N-representability conditions along a potential curve: starting from two C–H σ bonds of spiropentane with its C5–H13 bond stretched to 1.25 Å

We compare three geometries.
A. Spiropentane (C₅H₈, SMILES C1CC12CC2, with its heavy atoms numbered from the left), with its C5–H13 bond stretched from 1.08 to 1.25 Å. Bond lengths in Å: C5–H12 1.08.
B. Spiropentane, with its C5–H13 bond stretched from 1.08 to 1.85 Å. Bond lengths in Å: C5–H12 1.08.
C. Spiropentane, with its C5–H13 bond stretched from 1.08 to 2.75 Å. Bond lengths in Å: C5–H12 1.08.

We keep 4 electrons in 4 localized RHF/6-31G* orbitals, and freeze the other 34. Filled in the mean field: 1 = σ(C5–H13), 2 = σ(C5–H12). Empty: 3 = σ*(C5–H12), 4 = σ*(C5–H13).

H = Σ h_pq E_pq + ½ Σ (pq|rs)(E_pq E_rs − δ_qr E_ps), where E_pq = a_p†a_q + b_p†b_q, and a and b annihilate up and down electrons. Our bounds are for this finite model, defined by these rounded integrals, with h_pq = h_qp, (pq|rs) = (qp|rs) = (rs|pq) and all others zero. Repulsion integrals under 15 were replaced by their mean field. All energies are in millihartree. H leaves out the nuclear repulsion and the frozen electrons' energy, which change with the geometry, so only the gaps can be compared between geometries. Each integral is given at A/B/C.
h11 = −1996/−1550/−1224, h22 = −2144/−2066/−1985, h33 = −1225/−1146/−1060, h44 = −1323/−1346/−1253, h12 = −117/−77/−3, h13 = −60/−44/−52, h14 = −189/−221/−213, h23 = −173/−139/−108, h24 = −60/−52/−17, h34 = −41/−62/−76
(11|11) = 635/486/392, (11|22) = 384/333/279, (11|33) = 393/330/272, (11|44) = 602/486/389, (22|22) = 701/706/704, (22|33) = 645/648/646, (22|44) = 405/388/386, (33|33) = 646/648/646, (33|44) = 413/385/374, (44|44) = 618/529/454
(12|12) = 0/16/17, (13|13) = 19/0/0, (14|14) = 159/160/161, (23|23) = 156/155/154, (24|24) = 21/25/32, (34|34) = 22/21/23
(11|12) = 21/24/17, (11|14) = 0/0/−40, (11|23) = 86/62/43, (11|24) = 30/26/16, (22|12) = 0/0/−24, (22|13) = 30/31/36, (22|14) = 102/120/137, (22|23) = 0/16/21, (22|24) = 0/0/−16, (33|12) = 0/0/−23, (33|13) = 23/27/35, (33|14) = 108/120/130, (44|12) = 16/21/0, (44|14) = 0/16/42, (44|23) = 98/88/86, (44|24) = 23/21/0
(12|23) = 0/18/20, (12|24) = 15/19/21, (13|14) = 0/0/15, (13|34) = 17/0/0, (14|23) = 42/42/43, (24|34) = 17/18/22

We want one set of conditions that bounds the energy E of the lowest singlet well at all three geometries. Which are needed where? The variational 2-RDM (two-electron reduced density matrix) lower bound, or bootstrap, is a semidefinite program. Its unknowns are the one- and two-body moments (expectation values), and it minimizes ⟨H⟩ under conditions that the true state meets. The moments that it finds, the minimizer, need not be those of any state. They can be taken real, and averaged over spin rotations. We start with the sum rules ⟨N⟩ = 4, ⟨E_pq N⟩ = 4⟨E_pq⟩ and ⟨S²⟩ = 0, and with ⟨O†O⟩ ≥ 0 for every O that removes two electrons (the P condition), adds two (Q) or moves one (G). At each step we try further conditions, going on to larger ones, up to a limit, if none gains much. We shortlist them by their results, and from that list keep the cheapest that lowers the largest gap at least nine tenths as much as the best.

For orbital 1, say, α1 = a1†a1, β1 = b1†b1, α1′ = 1 − α1, n1 = E11, m1 = 2 − n1, S1 is its spin, and z1 and d1 project on zero and double occupation. Numbers are computed in floating point unless they are called proved. Proved bounds are rounded outwards. Unproved energies and gains can be off by 1 in their last digit, as we round them so that they add up. Working uses the printed numbers, an expectation value given without working uses the unrounded moments, and a 0 may be a small number rounded.

The upper bounds come from trial states. Their main configurations are given as the number of electrons in each orbital, with their weights rounded down.
At A, the lowest singlet eigenvector is at −5442.688, with 2200 97.8%, 0202 1.2%, 2020 0.71%, 1111 0.12%.
At B, the lowest singlet eigenvector is at −4793.345, with 2200 94.0%, 0202 4.9%, 2020 0.66%, 1111 0.13%, 0022 0.04%, 0211 0.02%.
At C, the lowest singlet eigenvector is at −4320.122, with 2200 84.7%, 0202 12.6%, 1201 1.1%, 2020 0.58%, 0211 0.36%, 1111 0.11%.

Step 1. P, Q and G leave gaps of 0.746, 0.879 and 1.248.

We look at A. We show a few of the moments, rounded, in units of 10⁻⁴. We mostly pick ones that differ a lot from the trial state's, or that a test below depends on.
moment | meaning | trial state | minimizer
m1m2 | holes in σ(C5–H13) times holes in σ(C5–H12) | 18 | 63
m1n3 | holes in σ(C5–H13) times electrons in σ*(C5–H12) | 21 | 64
m1n4 | holes in σ(C5–H13) times electrons in σ*(C5–H13) | 518 | 535
n3n4 | electrons in σ*(C5–H12) times electrons in σ*(C5–H13) | 17 | 63
E21² | a pair from σ(C5–H13) to σ(C5–H12) | 34 | 92
E31² | a pair from σ(C5–H13) to σ*(C5–H12) | −154 | −455
E42² | a pair from σ(C5–H12) to σ*(C5–H13) | −187 | −469
Against the trial state, the minimizer changes the terms of H that move no electrons by +0.79. Among the others, it saves most on moving a pair from σ(C5–H12) to σ*(C5–H13) (−0.59), then a pair from σ(C5–H13) to σ*(C5–H12) (−0.57), then two electrons from σ(C5–H13) and σ(C5–H12) to σ*(C5–H12) and σ*(C5–H13) (−0.36).
With K = n3 + n4 electrons excited, ⟨K(K − 1)⟩/⟨K⟩ would be 1 for double excitations alone. It is 1.02 in the trial state and 1.24 in the minimizer, whose excitations come in larger bunches.

To find the numbered tests, we scan thousands of simple inequalities at the minimizer, and pick a few that it breaks, favouring short ones with a large estimated gain.

Erdahl's T1 condition is ⟨O†O + OO†⟩ ≥ 0 for any sum O of products of three annihilators. The three-body terms cancel.
(1) This tests the amplitude for moving a pair from σ(C5–H13) to σ(C5–H12) with the T1 operators u = a1b1a4 and v = a2b2a4, writing (u,v) for ⟨u†v + vu†⟩.
(u,u) = ⟨α1β1α4 + α1′β1′α4′⟩ = ⟨½ n4 + z1 − ½ m1n4⟩ = ½(273) + 132 − ½(535) = 1
(v,v) = ⟨α2β2α4 + α2′β2′α4′⟩ = ⟨½ n4 + z2 − ½ m2n4⟩ = ½(273) + 79 − ½(66) = 182.5
(u,v) = ⟨a2†b2†b1a1⟩ = ⟨½ E21²⟩ = ½(92) = 46
For O = 6u − v, (O,O) = 36(1) + 182.5 − 12(46) = −333.5, which is impossible. The trial state gives 49.

We look at B.
moment | meaning | trial state | minimizer
m1m2 | holes in σ(C5–H13) times holes in σ(C5–H12) | 33 | 198
m1n3 | holes in σ(C5–H13) times electrons in σ*(C5–H12) | 37 | 198
m2n4 | holes in σ(C5–H12) times electrons in σ*(C5–H13) | 41 | 205
n3n4 | electrons in σ*(C5–H12) times electrons in σ*(C5–H13) | 34 | 199
E31E42 | electrons from σ(C5–H13) to σ*(C5–H12) and from σ(C5–H12) to σ*(C5–H13) | 408 | 667
Against the trial state, the minimizer changes the terms of H that move no electrons by +1.17. Among the others, it saves most on moving two electrons from σ(C5–H13) and σ(C5–H12) to σ*(C5–H12) and σ*(C5–H13) (−0.86), then a pair from σ(C5–H12) to σ*(C5–H13) (−0.77).
⟨K(K − 1)⟩/⟨K⟩ is 1.30, against 1.03 in the trial state.

(2) This tests the amplitude for moving two electrons from σ(C5–H13) and σ*(C5–H12) to σ(C5–H12) and σ*(C5–H13) with the T1 operators u = b2a3a4, v = a1b2a3 and w = a1a3b3.
(u,u) = ⟨β2α3α4 + β2′α3′α4′⟩ = ⟨½ m2 − ¼ m2n3 − ¼ m2n4 + ¼ n3n4 − ⅓ S2·S3 − ⅓ S2·S4 + ⅓ S3·S4⟩ = 8
(v,v) = ⟨α1β2α3 + α1′β2′α3′⟩ = ⟨½ n3 + ¼ m1m2 − ¼ m1n3 − ¼ m2n3 − ⅓ S1·S2 + ⅓ S1·S3 − ⅓ S2·S3⟩ = 5
(w,w) = ⟨α1α3β3 + α1′α3′β3′⟩ = ⟨½ m1 + d3 − ½ m1n3⟩ = 496
(u,v) = ⟨−a4†a1β2′ + a4†a1α3⟩ = ⟨−⅓ E41m2 + ⅙ E41n3 + ⅙ E42E21 − ⅙ E31E43⟩ = −6
(u,w) = ⟨−a4†b2†b3a1⟩ = ⟨−⅙ E21E43 − ⅓ E41E23⟩ = −77
(v,w) = ⟨b3†b2α1′ − b3†b2α3⟩ = ⟨−½ E32n3 + ⅓ E32m1 − ⅙ E31E12⟩ = −20
For O = 6u + 4v + w, (O,O) = 36(8) + 16(5) + 496 + 48(−6) + 12(−77) + 8(−20) = −508, which is impossible. The trial state gives 142.

We look at C.
moment | meaning | trial state | minimizer
m1m2 | holes in σ(C5–H13) times holes in σ(C5–H12) | 66 | 190
m1n3 | holes in σ(C5–H13) times electrons in σ*(C5–H12) | 138 | 260
m2n4 | holes in σ(C5–H12) times electrons in σ*(C5–H13) | 78 | 199
n3n4 | electrons in σ*(C5–H12) times electrons in σ*(C5–H13) | 98 | 226
E41E32 | electrons from σ(C5–H13) to σ*(C5–H13) and from σ(C5–H12) to σ*(C5–H12) | −599 | −777
Against the trial state, the minimizer changes the terms of H that move no electrons by +1.02. Among the others, it saves most on moving two electrons from σ(C5–H13) and σ(C5–H12) to σ*(C5–H12) and σ*(C5–H13) (−1.52), then a pair from σ(C5–H12) to σ*(C5–H13) (−0.96).

(3) This tests the amplitude for moving an electron from σ(C5–H13) to σ*(C5–H13) with the T1 operators u = b2a3a4, v = a1b2a3 and w = a1a3b3.
(u,u) = ⟨β2α3α4 + β2′α3′α4′⟩ = ⟨½ m2 − ¼ m2n3 − ¼ m2n4 + ¼ n3n4 − ⅓ S2·S3 − ⅓ S2·S4 + ⅓ S3·S4⟩ = 7
(v,v) = ⟨α1β2α3 + α1′β2′α3′⟩ = ⟨½ n3 + ¼ m1m2 − ¼ m1n3 − ¼ m2n3 − ⅓ S1·S2 + ⅓ S1·S3 − ⅓ S2·S3⟩ = 12
(w,w) = ⟨α1α3β3 + α1′α3′β3′⟩ = ⟨½ m1 + d3 − ½ m1n3⟩ = 1333
(u,v) = ⟨−a4†a1β2′ + a4†a1α3⟩ = ⟨−⅓ E41m2 + ⅙ E41n3 + ⅙ E42E21 − ⅙ E31E43⟩ = −13
(u,w) = ⟨−a4†b2†b3a1⟩ = ⟨−⅙ E21E43 − ⅓ E41E23⟩ = −91
(v,w) = ⟨b3†b2α1′ − b3†b2α3⟩ = ⟨−½ E32n3 + ⅓ E32m1 − ⅙ E31E12⟩ = −82
For O = 9u + 8v + w, (O,O) = 81(7) + 64(12) + 1333 + 144(−13) + 18(−91) + 16(−82) = −2154, which is impossible. The trial state gives 357.

T2 is like T1, but for products of a creator followed by two annihilators. T2′ extends T2 by letting each of its two squares add its own single annihilators, on any of the same orbitals, to O. Braces limit O to some orbitals. Three sets in braces give the orbitals for each of O's three factors. Doublet or quartet limits O to that spin.
A condition's cost is its number of Lagrange multipliers: one for an equation or inequality, and r(r + 1)/2 for each spin block with r rows, which makes 424 for P, Q and G. Its gain is the rise in the bound when we add it and solve again.
To search for good orbitals for a type of condition, we estimate the gains of many choices at one geometry, solve with up to three of the most promising, and list the best at that geometry. Other candidates may just take the orbitals of a numbered test. In all we solve with 23 conditions, and list 13.
condition | cost | gain at A | gain at B | gain at C | largest gap
(1) alone | 1 | 0.360 | 0.000 | 0.000 | 1.248
(1) with any coefficients | 3 | 0.400 | 0.023 | 0.000 | 1.248
(2) with any coefficients | 6 | 0.039 | 0.064 | 0.150 | 1.098
T1 on {4}{1,3}{1,3} | 11 | 0.199 | 0.055 | 0.052 | 1.196
doublet T1 on {2}{3}{1,3,4} | 15 | 0.008 | 0.089 | 0.165 | 1.083
T1 on {2}{3}{1,3,4} | 18 | 0.008 | 0.089 | 0.165 | 1.083
T1 on {3}{1,4}{2,3} | 24 | 0.296 | 0.169 | 0.183 | 1.065
T1 on {2,3,4} | 37 | 0.480 | 0.267 | 0.296 | 0.952
T1 on {1,2,4} | 37 | 0.506 | 0.249 | 0.352 | 0.896
T2 on {1,4}†{2}{1,2,3} | 65 | 0.162 | 0.091 | 0.158 | 1.090
quartet T2 on {1,2,3,4}†{1,3}{2,3} | 78 | 0.615 | 0.528 | 0.809 | 0.439
T1 on {1,3}{1,4}{2,3,4} | 130 | 0.671 | 0.632 | 0.845 | 0.403
T2′ on {2}†{1,4}{2,3} | 146 | 0.108 | 0.146 | 0.132 | 1.116
We keep quartet T2 on {1,2,3,4}†{1,3}{2,3}, and the gaps become 0.131, 0.351 and 0.439.

Step 2. The largest gap is at C.
moment | meaning | trial state | minimizer
m1m2 | holes in σ(C5–H13) times holes in σ(C5–H12) | 66 | 190
m2n4 | holes in σ(C5–H12) times electrons in σ*(C5–H13) | 78 | 203
E32 | an electron from σ(C5–H12) to σ*(C5–H12) | −270 | −267
E31² | a pair from σ(C5–H13) to σ*(C5–H12) | 9 | 82
E41E32 | electrons from σ(C5–H13) to σ*(C5–H13) and from σ(C5–H12) to σ*(C5–H12) | −599 | −650

(4) This tests the amplitude for moving a pair from σ(C5–H13) to σ*(C5–H13) with the T1 operators u = a2a4b4, v = a2a3b3 and w = a1b1a2.
(u,u) = ⟨α2α4β4 + α2′α4′β4′⟩ = ⟨½ m2 + d4 − ½ m2n4⟩ = ½(174) + 1290 − ½(203) = 1275.5
(v,v) = ⟨α2α3β3 + α2′α3′β3′⟩ = ⟨½ m2 + d3 − ½ m2n3⟩ = ½(174) + 72 − ½(309) = 4.5
(w,w) = ⟨α1β1α2 + α1′β1′α2′⟩ = ⟨1 − m1 − ½ m2 + z1 + ½ m1m2⟩ = 10000 − 2777 − ½(174) + 1320 + ½(190) = 8551
(u,v) = ⟨a4†b4†b3a3⟩ = ⟨½ E43²⟩ = ½(−10) = −5
(u,w) = ⟨a4†b4†b1a1⟩ = ⟨½ E41²⟩ = ½(−6621) = −3310.5
(v,w) = ⟨a3†b3†b1a1⟩ = ⟨½ E31²⟩ = ½(82) = 41
For O = 13u − 9v + 5w, (O,O) = 169(1275.5) + 81(4.5) + 25(8551) − 234(−5) + 130(−3310.5) − 90(41) = −3186, which is impossible. The trial state gives 5901.

We can ask that a few orbitals have a positive reduced density matrix, with only the electron numbers and spins that the other orbitals can complete. Its higher moments are new unknowns, shared with any other condition on those orbitals.
We solve with 13 conditions, and list 7.
condition | cost | gain at A | gain at B | gain at C | largest gap
(4) with any coefficients | 6 | 0.000 | 0.016 | 0.034 | 0.405
density matrix of {1,2} | 15 | 0.000 | 0.000 | 0.000 | 0.439
T1 on {2}{1,3,4}{1,3,4} | 51 | 0.001 | 0.056 | 0.151 | 0.295
density matrix of {1,3,4} | 78 | 0.041 | 0.123 | 0.267 | 0.228
T2′ on {1,4}†{4}{1,3} | 115 | 0.000 | 0.000 | 0.012 | 0.427
T1 on {1,4}{1,2,4}{2,3,4} | 146 | 0.075 | 0.256 | 0.336 | 0.103
T2 on {2,3}†{1,4}{1,2,4} | 157 | 0.003 | 0.080 | 0.099 | 0.340
We keep T1 on {1,4}{1,2,4}{2,3,4}, and the gaps become 0.056, 0.095 and 0.103.

The non-parallelity error, the largest gap less the smallest, has gone from 0.502 to 0.047. For comparison, P, Q and G would leave 0.041, 0.063 and 0.062 with all of T1 at a cost of 220, or 0.001, 0.000 and 0.000 with all of T2′ at a cost of 2928.

For the conditions that we kept, the Lagrange multipliers write H as a constant plus terms with nonnegative expectation values (a sum-of-squares certificate, too long to print). Rounding them and the trial states, checking in exact arithmetic and rounding the result outwards proves −5442.745 ≤ E(A) ≤ −5442.687, −4793.441 ≤ E(B) ≤ −4793.345 and −4320.225 ≤ E(C) ≤ −4320.121.
Evaluating the certificate in the trial state shows where the remaining gap at C is, rounded so as to add up: 0.009 in P, 0.024 in Q, 0.052 in G, 0.002 in quartet T2 on {1,2,3,4}†{1,3}{2,3} and 0.016 in T1 on {1,4}{1,2,4}{2,3,4}.